Anticommuting sets for the XYZ model on an open chain of four sites

Each site has a spin ½ with Pauli matrices X, Y, Z, and a string is a product of these. Enclose the lowest eigenvalue E₀ of
  (a) H = −X₁X₂ − X₂X₃ − X₃X₄ + 2Y₁Y₂ − Y₂Y₃ + 2Y₃Y₄ + 4Z₁Z₂ + 4Z₂Z₃ + 4Z₃Z₄
  (b) H = X₁X₂ + 3X₂X₃ + X₃X₄ + 4Y₁Y₂ + 4Y₂Y₃ + 4Y₃Y₄ + 4Z₁Z₂ + 2Z₂Z₃ + 4Z₃Z₄

Bounds are rounded outwards (lower ones down, upper ones up). Percentages come from the rounded numbers as printed.

(a) Giving each term its own lowest eigenvalue, E₀ ≥ −20. These terms anticommute:
  X₁X₂ with Y₂Y₃, Z₂Z₃
  X₂X₃ with Y₁Y₂, Y₃Y₄, Z₁Z₂, Z₃Z₄
  X₃X₄ with Y₂Y₃, Z₂Z₃
  Y₁Y₂ with Z₂Z₃
  Y₂Y₃ with Z₁Z₂, Z₃Z₄
  Y₃Y₄ with Z₂Z₃
A sum Σ aP of mutually anticommuting strings squares to Σ a², so it is at least −√(Σ a²). Splitting the terms into such groups,
  4Z₁Z₂ − X₂X₃ ≥ −√(16 + 1) = −√17
  4Z₂Z₃ + 2Y₃Y₄ ≥ −√(16 + 4) = −2√5
  −Y₂Y₃ + 4Z₃Z₄ ≥ −√(1 + 16) = −√17
  −X₁X₂ + 2Y₁Y₂ − X₃X₄ ≥ −4 (term by term)
and E₀ ≥ −4 − 2√5 − 2√17 ≥ −16.7184.

Putting a = ⟨P⟩ gives Σ⟨P⟩² ≤ 1 on any such set. These inequalities can be added with weights, even where the sets overlap. The weighted sets
  7 × {X₂X₃, Z₁Z₂}
  2 × {X₁X₂, Z₂Z₃}
  4 × {Y₁Y₂, Z₂Z₃}
  2 × {X₃X₄, Z₂Z₃}
  7 × {Y₂Y₃, Z₃Z₄}
  4 × {Y₃Y₄, Z₂Z₃}
add up to 2⟨X₁X₂⟩² + 7⟨X₂X₃⟩² + 2⟨X₃X₄⟩² + 4⟨Y₁Y₂⟩² + 7⟨Y₂Y₃⟩² + 4⟨Y₃Y₄⟩² + 7⟨Z₁Z₂⟩² + 12⟨Z₂Z₃⟩² + 7⟨Z₃Z₄⟩² ≤ 26. By Cauchy–Schwarz, with each squared coupling divided by its coefficient in that sum,
  ⟨H⟩² ≤ 26·(1/2 + 1/7 + 1/2 + 4/4 + 1/7 + 4/4 + 16/7 + 16/12 + 16/7) = 5018/21,
so E₀ ≥ −15.4581.

For an upper bound, take these blocks side by side (unnormalized, with Z = 1 on ↑):
  |↑↑↓⟩ + 7|↑↓↑⟩ − |↓↑↑⟩ on sites 1, 2 and 3, with ⟨X₃⟩ = ⟨Y₃⟩ = 0, ⟨Z₃⟩ = 49/51, ⟨X₁X₂⟩ = ⟨Y₁Y₂⟩ = −14/51, ⟨Z₁Z₂⟩ = ⟨Z₂Z₃⟩ = −49/51, ⟨X₂X₃⟩ = ⟨Y₂Y₃⟩ = 14/51
  |↓⟩ on site 4, with ⟨X₄⟩ = ⟨Y₄⟩ = 0, ⟨Z₄⟩ = −1
A term's mean is the product of its parts' means in the blocks. This gives ⟨H⟩ = 14/51 − 14/51 + 2·(−14/51) − 14/51 + 4·(−49/51) + 4·(−49/51) + 4·(49/51)·(−1) = −210/17 ≤ −12.3529.

Hence −15.4581 ≤ E₀ ≤ −12.3529, a gap of 25% of the trial energy's depth below the spectrum's mean (at 0). Numerically (uncertified) E₀ ≈ −12.7207, so the lower bound has 88% of the slack. In the numerical ground state the sets have Σ⟨P⟩² ≈ 0.99, 0.99, 1.00, 0.99, 1.00, 1.00. Equality in the bound would need, among other things, ⟨X₁X₂⟩ ≈ 0.84, ⟨X₃X₄⟩ ≈ 0.84 and ⟨Y₁Y₂⟩ ≈ −0.84, where that state has −0.42, −0.42 and −0.44.

(b) Term by term, E₀ ≥ −27. Grouping the terms,
  4Y₁Y₂ + 3X₂X₃ ≥ −√(16 + 9) = −5
  2Z₂Z₃ + 4Y₃Y₄ ≥ −√(4 + 16) = −2√5
  4Y₂Y₃ + 4Z₃Z₄ ≥ −√(16 + 16) = −4√2
  X₁X₂ + 4Z₁Z₂ + X₃X₄ ≥ −6 (term by term)
and E₀ ≥ −11 − 4√2 − 2√5 ≥ −21.1290.

The weighted sets
  2 × {X₂X₃, Z₁Z₂}
  4 × {X₂X₃, Y₁Y₂}
  1 × {X₁X₂, Y₂Y₃}
  2 × {Y₂Y₃, Z₁Z₂}
  1 × {X₃X₄, Y₂Y₃}
  4 × {Y₂Y₃, Z₃Z₄}
  4 × {Y₃Y₄, Z₂Z₃}
add up to ⟨X₁X₂⟩² + 6⟨X₂X₃⟩² + ⟨X₃X₄⟩² + 4⟨Y₁Y₂⟩² + 8⟨Y₂Y₃⟩² + 4⟨Y₃Y₄⟩² + 4⟨Z₁Z₂⟩² + 4⟨Z₂Z₃⟩² + 4⟨Z₃Z₄⟩² ≤ 18. By Cauchy–Schwarz,
  ⟨H⟩² ≤ 18·(1 + 9/6 + 1 + 16/4 + 16/8 + 16/4 + 16/4 + 4/4 + 16/4) = 405,
so E₀ ≥ −9√5 ≥ −20.1247.

For an upper bound, start from the state with Z₁Z₂ = Y₁Y₂ = Z₃Z₄ = Y₃Y₄ = −1. With c = cos θ and s = sin θ, U = exp(iθG/2) has U†PU = cP + i·sPG if P anticommutes with G. Apply U in turn for
  G = Z₁X₂Y₃, c₁ = 12/13, s₁ = 5/13
  G = Z₂X₃Y₄, c₂ = 24/25, s₂ = −7/25
  G = X₂Y₃Z₄, c₃ = 40/41, s₃ = −9/41
Only products of the fixed strings have nonzero means in the starting state, so ⟨X₁X₂⟩ = ⟨X₃X₄⟩ = −c₁c₂ = −288/325, ⟨X₂X₃⟩ = s₁s₂c₃ + c₁s₃ = −4/13, ⟨Y₁Y₂⟩ = ⟨Y₃Y₄⟩ = −c₂c₃ = −192/205, ⟨Y₂Y₃⟩ = −s₁c₃ − c₁s₂s₃ = −5756/13325, ⟨Z₁Z₂⟩ = ⟨Z₃Z₄⟩ = −c₁c₃ + s₁s₂s₃ = −57/65, ⟨Z₂Z₃⟩ = s₂ = −7/25. This gives ⟨H⟩ = −288/325 + 3·(−4/13) − 288/325 + 4·(−192/205) + 4·(−5756/13325) + 4·(−192/205) + 4·(−57/65) + 2·(−7/25) + 4·(−57/65) ≤ −19.4913.

Hence −20.1247 ≤ E₀ ≤ −19.4913, a gap of 3.2% of the trial energy's depth below the spectrum's mean (at 0). Numerically E₀ ≈ −19.5197, so the lower bound has 96% of the slack. In the ground state the sets have Σ⟨P⟩² ≈ 0.86, 0.95, 0.95, 0.97, 0.95, 0.97, 0.97. Equality in the bound would need, among other things, ⟨X₂X₃⟩ ≈ −0.45 and ⟨Z₂Z₃⟩ ≈ −0.45, where that state has −0.28 and −0.32.